Two electrons in a plane and a fixed charge of −0.5 in a trap, antisymmetric: bounding the radial correlation from both sides by a moment bootstrap

Electrons 1 and 2 move in the xy plane around a fixed centre of charge −0.5. Their distances from it are a and b, and from each other u, and ∇ acts on the coordinates of both. A harmonic trap of frequency 0.15 pulls both towards the centre. E is the lowest level with orbital angular momentum 0 whose spatial wave function is antisymmetric in 1 and 2 and even under y → −y. In atomic units
  H = −∇²/2 + V, with V = 1/(2a) + 1/(2b) + 1/u + 9a²/800 + 9b²/800.
Take it as known from a trial state that E ≤ 1.22683. The trial state's other means are not bounds, however. The task is to bound the radial correlation in the exact state, without a basis set.

Use Hylleraas's coordinates s = a + b, t = a − b and u. Let p = ab, and let c = (a² + b² − u²)/(2ab) be the cosine of the angle at the centre. So V = 1/u + s/(2p) + 9s²/1600 + 9t²/1600, and the configurations are |t| ≤ u ≤ s. The lowest state is unique and has no nodes beyond those that its symmetry forces, so it is χ times a function of s, t and u that is even in t, where χ = st. As ∇²χ = 0, ∇²(χf) = χΔf, where Δf = ∇²f + 2∇χ·∇f/χ. Then
  |∇s|² = 2, |∇t|² = 2, |∇u|² = 2, ∇s·∇t = 0, ∇s·∇u = s(1 − c)/u, ∇t·∇u = t(1 + c)/u, Δs = 4/s + s/p, Δt = 4/t − t/p, Δu = 6/u.
The quantity to bound is the mean of O = t². In the trial state, which comes from a large variational calculation, this mean is about 12.3 (computed).

Let ψ be the lowest state, ⟨X⟩ the mean of X with weight |ψ|², and g = ∇ ln(ψ/χ). For any function f, ⟨f(H − E)⟩ = 0, which after integrating by parts reads
  ⟨f|g|²/2 + f(V − E) − Δf/4⟩ = 0.
For any vector field Y, integrating by parts gives
  ⟨Y·g + div Y/2⟩ = 0,
where div includes the weight |χ|², so that div(h∇v) = ∇h·∇v + hΔv. Here Y and ∇f must stay bounded near the charges, have no jumps, and grow at most like a power, so that no boundary term is left. The bootstrap keeps a few of these identities, forgets that they come from a wave function, and allows any probability distribution of the configuration and of g that satisfies them. The bound is the most extreme mean of any allowed distribution. An identity that this distribution already satisfies can't improve it alone. One that it violates may not either, if other distributions tie with it. To prove a bound, add the identities with multipliers, so that f and Y become sums, and κ multiplies the virial theorem, ⟨|g|²/2 − V′/2⟩ = 0, where V′ is the derivative of V with respect to a dilation, which multiplies each term by its degree in length. Completing the square in g gives
  ⟨f(V − E) − κV′/2 − Δf/4 + div Y/2 − |Y|²/(2(f + κ))⟩ ≤ 0, provided that f ≥ 0 and f + κ ≥ 0.
As f ≥ 0, this stays true with E raised to 1.22683. Call the function in these brackets U. Then if O + U ≥ C everywhere, ⟨O⟩ ≥ C, and if O − U ≤ C everywhere, ⟨O⟩ ≤ C. “Proved” means that this was verified rigorously for all configurations by Bernstein subdivision. Proved bounds are rounded outwards. Limits are for ε → 0⁺, and a vanishing probability can still add to a mean that is large there. The distributions are rounded, so they meet even the kept identities only to within about 3% of their terms.

Each round scans a list of 25 simple identities for single additions, taking each f with its matching Y. It also looks for groups, by adding all the identities up to some degree and, if they gain, dropping the least useful in turn. It sets aside additions that gain too little, are numerically doubtful, or would bring more than 8 new identities or 18 in all. Of the rest it keeps the one with the largest estimate of ln(old gap/new gap)/(n + 1), even if another has a better bound. Here n is the number of identities added, and the gap is to the trial state's mean of O. Any other additions shown are picked afterwards, and only if their bounds are worse and don't nearly tie. The tests on the distributions also come afterwards, and play no part in the choice.

First the lower bound. Start with (1) and (2):
  (1) f = 1: ⟨|g|²⟩/2 + ⟨1/u⟩ + ⟨s/p⟩/2 + 9⟨s²⟩/1600 + 9⟨t²⟩/1600 − E = 0.
  (2) Y = ∇s: ⟨∇s·g⟩ + 2⟨1/s⟩ + ⟨s/p⟩/2 = 0.
These alone give nothing beyond the range of O itself (computed).

Round 1. Some of the candidate identities:
  (3) Y = u∇s: ⟨u∇s·g⟩ + ⟨s(1 − c)/u⟩/2 + 2⟨u/s⟩ + ⟨su/p⟩/2 = 0.
  (4) Y = ∇u: ⟨∇u·g⟩ + 3⟨1/u⟩ = 0.
  (5) Y = t∇t: ⟨t∇t·g⟩ + 3 − ⟨t²/p⟩/2 = 0.
  (6) f = u: ⟨u|g|²⟩/2 − 3⟨1/u⟩/2 + 1 + ⟨su/p⟩/2 + 9⟨s²u⟩/1600 + 9⟨t²u⟩/1600 − E⟨u⟩ = 0.
  (7) Y = u∇u: ⟨u∇u·g⟩ + 4 = 0.
  (8) Y = s∇s: ⟨s∇s·g⟩ + 3 + ⟨s²/p⟩/2 = 0.
  (9) The virial theorem, from ⟨[H, G]⟩ = 0 for the generator G of dilations: ⟨|g|²⟩/2 + ⟨1/u⟩/2 + ⟨s/p⟩/4 − 9⟨s²⟩/1600 − 9⟨t²⟩/1600 = 0.
Adding identities to those kept so far would give (computed):
  (3): no gain (meaning under about 1% of what is left to gain)
  (4): no gain
  (5): no gain
  (3), (5), (6), (7), (8) and (9): ⟨O⟩ ≥ 9.0
Keep (3), (5), (6), (7), (8) and (9). Leaving one of them out would give, for example (computed):
  (3), (5), (6), (7) and (8) alone: ⟨O⟩ ≥ 8.2
  (3), (5), (6), (7) and (9) alone: ⟨O⟩ ≥ 6.8
With f = 48 + 1.9u, Y = (−34.4 + 3.5s + 4.7u)∇s + 10.1t∇t − 1.6u∇u and κ = 10, ⟨O⟩ ≥ 8.9 is proved.

Round 2. Some of the candidate identities:
  (10) f = s: ⟨s|g|²⟩/2 − ⟨1/s⟩ + ⟨s/u⟩ − ⟨s/p⟩/4 + ⟨s²/p⟩/2 + 9⟨s³⟩/1600 + 9⟨st²⟩/1600 − E⟨s⟩ = 0.
  (11) Y = s∇u: ⟨s∇u·g⟩ + ⟨s(7 − c)/u⟩/2 = 0.
  (12) Y = tu∇t: ⟨tu∇t·g⟩ + ⟨t²(1 + c)/u⟩/2 + 3⟨u⟩ − ⟨t²u/p⟩/2 = 0.
  (13) Y = st∇t: ⟨st∇t·g⟩ + 3⟨s⟩ − ⟨st²/p⟩/2 = 0.
  (14) f = s²: ⟨s²|g|²⟩/2 − 3 + ⟨s²/u⟩ − ⟨s²/p⟩/2 + ⟨s³/p⟩/2 + 9⟨s⁴⟩/1600 + 9⟨s²t²⟩/1600 − E⟨s²⟩ = 0.
  (15) Y = s²∇s: ⟨s²∇s·g⟩ + 4⟨s⟩ + ⟨s³/p⟩/2 = 0.
  (16) f = u²: ⟨u²|g|²⟩/2 − 4 + ⟨u⟩ + ⟨su²/p⟩/2 + 9⟨s²u²⟩/1600 + 9⟨t²u²⟩/1600 − E⟨u²⟩ = 0.
  (17) Y = u²∇s: ⟨u²∇s·g⟩ + ⟨s(1 − c)⟩ + 2⟨u²/s⟩ + ⟨su²/p⟩/2 = 0.
Adding identities to those kept so far would give (computed):
  (10), (11), (12), (13), (14) and (15): ⟨O⟩ ≥ 10.5
  (16) and (17): ⟨O⟩ ≥ 9.2
  (4): no gain
Keep (10), (11), (12), (13), (14) and (15). Leaving one of them out would give, for example (computed):
  (10), (11), (12), (13) and (15) alone: ⟨O⟩ ≥ 10.0
  (10), (11), (12), (13) and (14) alone: ⟨O⟩ ≥ 9.5
With f = 0.3 + 7s − 0.4u + 0.14s², Y = (−3.3 − 3.2s + 1.17u + 0.8s²)∇s + (4.8t + st − 0.3tu)∇t + (0.86u − 2.6s)∇u and κ = 18, ⟨O⟩ ≥ 10.41 is proved.
One more round was tried, but did not end in a better proved bound.

Now the upper bound. Start with (1) and (2).
With f = 90 and Y = 20∇s, ⟨O⟩ ≤ 41 is proved.

Round 1. Adding identities to those kept so far would give (computed):
  (9): ⟨O⟩ ≤ 28.7
  (4): ⟨O⟩ ≤ 37.7
  (8) and (10): ⟨O⟩ ≤ 29.9
Keep (9). With f = 50, Y = 4∇s and κ = −40, ⟨O⟩ ≤ 29.3 is proved.
The allowed distribution with the largest ⟨O⟩ is about this one (computed), which no wave function has:
  probability 1 at s = 5, t = 0, u = 5 (in line on opposite sides of the centre), with g = −0.4∇s
  probability 29ε² at s = 1/ε + ε, t = 1/ε, u = 1/ε (electron 2 at the centre, electron 1 far away, in line on the same side of the centre), with g = −0.4∇s

Round 2. Some of the candidate identities, tested on this distribution with E = 1.22683:
  (4) as above.
    Here the left side is −0.800 + 0.600 ≈ −0.200.
  (14) as above.
    Here the left side tends to +∞.
  (15) as above.
    Here the left side tends to +∞.
  (11) as above.
    Here the left side is −4.00 + 4.00 ≈ 0.00.
Adding identities to those kept so far would give (computed):
  (4): ⟨O⟩ ≤ 28.0
  (14) and (15): ⟨O⟩ ≤ 23.8
  (11): no gain
Keep (14) and (15). Leaving one of them out would give, for example (computed):
  (14) alone: ⟨O⟩ ≤ 25.6
With f = 39 + 0.2s², Y = (0.2s² − 3)∇s and κ = −30, ⟨O⟩ ≤ 24.2 is proved.
The allowed distribution with the largest ⟨O⟩ is about this one (computed), which no wave function has:
  probability 0.74 at s = 8.65, t = 5.69, u = 8.65 (in line on opposite sides of the centre), with g = −0.499∇s
  probability 0.26 at s = 4.14, t = 0.09, u = 4.14 (in line on opposite sides of the centre), with g = −0.0344∇s

Round 3. Some of the candidate identities, tested on this distribution with E = 1.22683:
  (4) as above.
    Here the left side is −0.756 + 0.445 ≈ −0.311.
  (5) as above.
    Here the left side is 0 + 3.00 − 1.13 ≈ 1.87.
  (11) as above.
    Here the left side is −6.46 + 4.00 ≈ −2.46.
  (10) as above.
    Here the left side is 1.60 − 0.15 + 1.00 − 0.21 + 3.13 + 2.80 + 1.17 − 9.17 ≈ 0.17.
  (8) as above.
    Here the left side is −6.46 + 3.00 + 3.13 ≈ −0.33.
Adding identities to those kept so far would give (computed):
  (4): ⟨O⟩ ≤ 23.4
  (5) and (11): ⟨O⟩ ≤ 20.2
  (11): ⟨O⟩ ≤ 23.3
  (5): ⟨O⟩ ≤ 22.1
  (8) and (10): ⟨O⟩ ≤ 22.9
Keep (5) and (11). With f = 58 + 0.6s², Y = (0.76s² − 13)∇s + 5t∇t − 1.3s∇u and κ = −20, ⟨O⟩ ≤ 20.7 is proved.
The allowed distribution with the largest ⟨O⟩ is about this one (computed), which no wave function has:
  probability 0.55 at s = 8.01, t = 4.56, u = 8.01 (in line on opposite sides of the centre), with g = −0.467∇s − 0.298∇t + 0.14∇u
  probability 0.29 at s = 9.8, t = 5.5, u = 6.7 (56° apart as seen from the centre), with g = −0.627∇s − 0.288∇t + 0.13∇u
  probability 0.16 at s = 4, t = 0, u = 4 (in line on opposite sides of the centre), with g = 0.018∇s + 0.109∇u

Round 4. Some of the candidate identities, tested on this distribution with E = 1.22683:
  (6) as above.
    Here the left side is 1.63 − 0.23 + 1.00 + 2.53 + 2.70 + 0.85 − 8.57 ≈ −0.09.
  (12) as above.
    Here the left side is −16.4 + 1.0 + 21.0 − 6.0 ≈ −0.4.
  (18) f = t²: ⟨t²|g|²⟩/2 − 3 + ⟨t²/u⟩ + ⟨t²/p⟩/2 + ⟨st²/p⟩/2 + 9⟨s²t²⟩/1600 + 9⟨t⁴⟩/1600 − E⟨t²⟩ = 0.
    Here the left side is 5.7 − 3.0 + 2.7 + 0.8 + 6.8 + 8.9 + 2.8 − 24.8 ≈ −0.1.
  (19) Y = t²∇s: ⟨t²∇s·g⟩ + 2⟨t²/s⟩ + ⟨st²/p⟩/2 = 0.
    Here the left side is −17.7 + 4.6 + 6.8 ≈ −6.3.
  (20) Y = su∇s: ⟨su∇s·g⟩ + ⟨s²(1 − c)/u⟩/2 + 3⟨u⟩ + ⟨s²u/p⟩/2 = 0.
    Here the left side is −44.7 + 6.0 + 21.0 + 20.0 ≈ 2.3.
  (3) as above.
    Here the left side is −4.99 + 0.80 + 1.82 + 2.53 ≈ 0.16.
  (4) as above.
    Here the left side is −0.469 + 0.456 ≈ −0.013.
Adding identities to those kept so far would give (computed):
  (6), (12), (18), (19) and (20): ⟨O⟩ ≤ 16.9
  (3): ⟨O⟩ ≤ 20.2
  (4): no gain
Keep (6), (12), (18), (19) and (20). Leaving one of them out would give, for example (computed):
  (6), (12), (18) and (19) alone: ⟨O⟩ ≤ 18.1
  (6), (12), (18) and (20) alone: ⟨O⟩ ≤ 19.8
With f = 52 + 8u + 0.42s² − 0.4t², Y = (−17 + 0.6s² + 0.7su − 0.63t²)∇s + (4.6t + 0.6tu)∇t − 2.4s∇u and κ = −10, ⟨O⟩ ≤ 17.1 is proved.

Together, 10.41 ≤ ⟨O⟩ ≤ 17.1.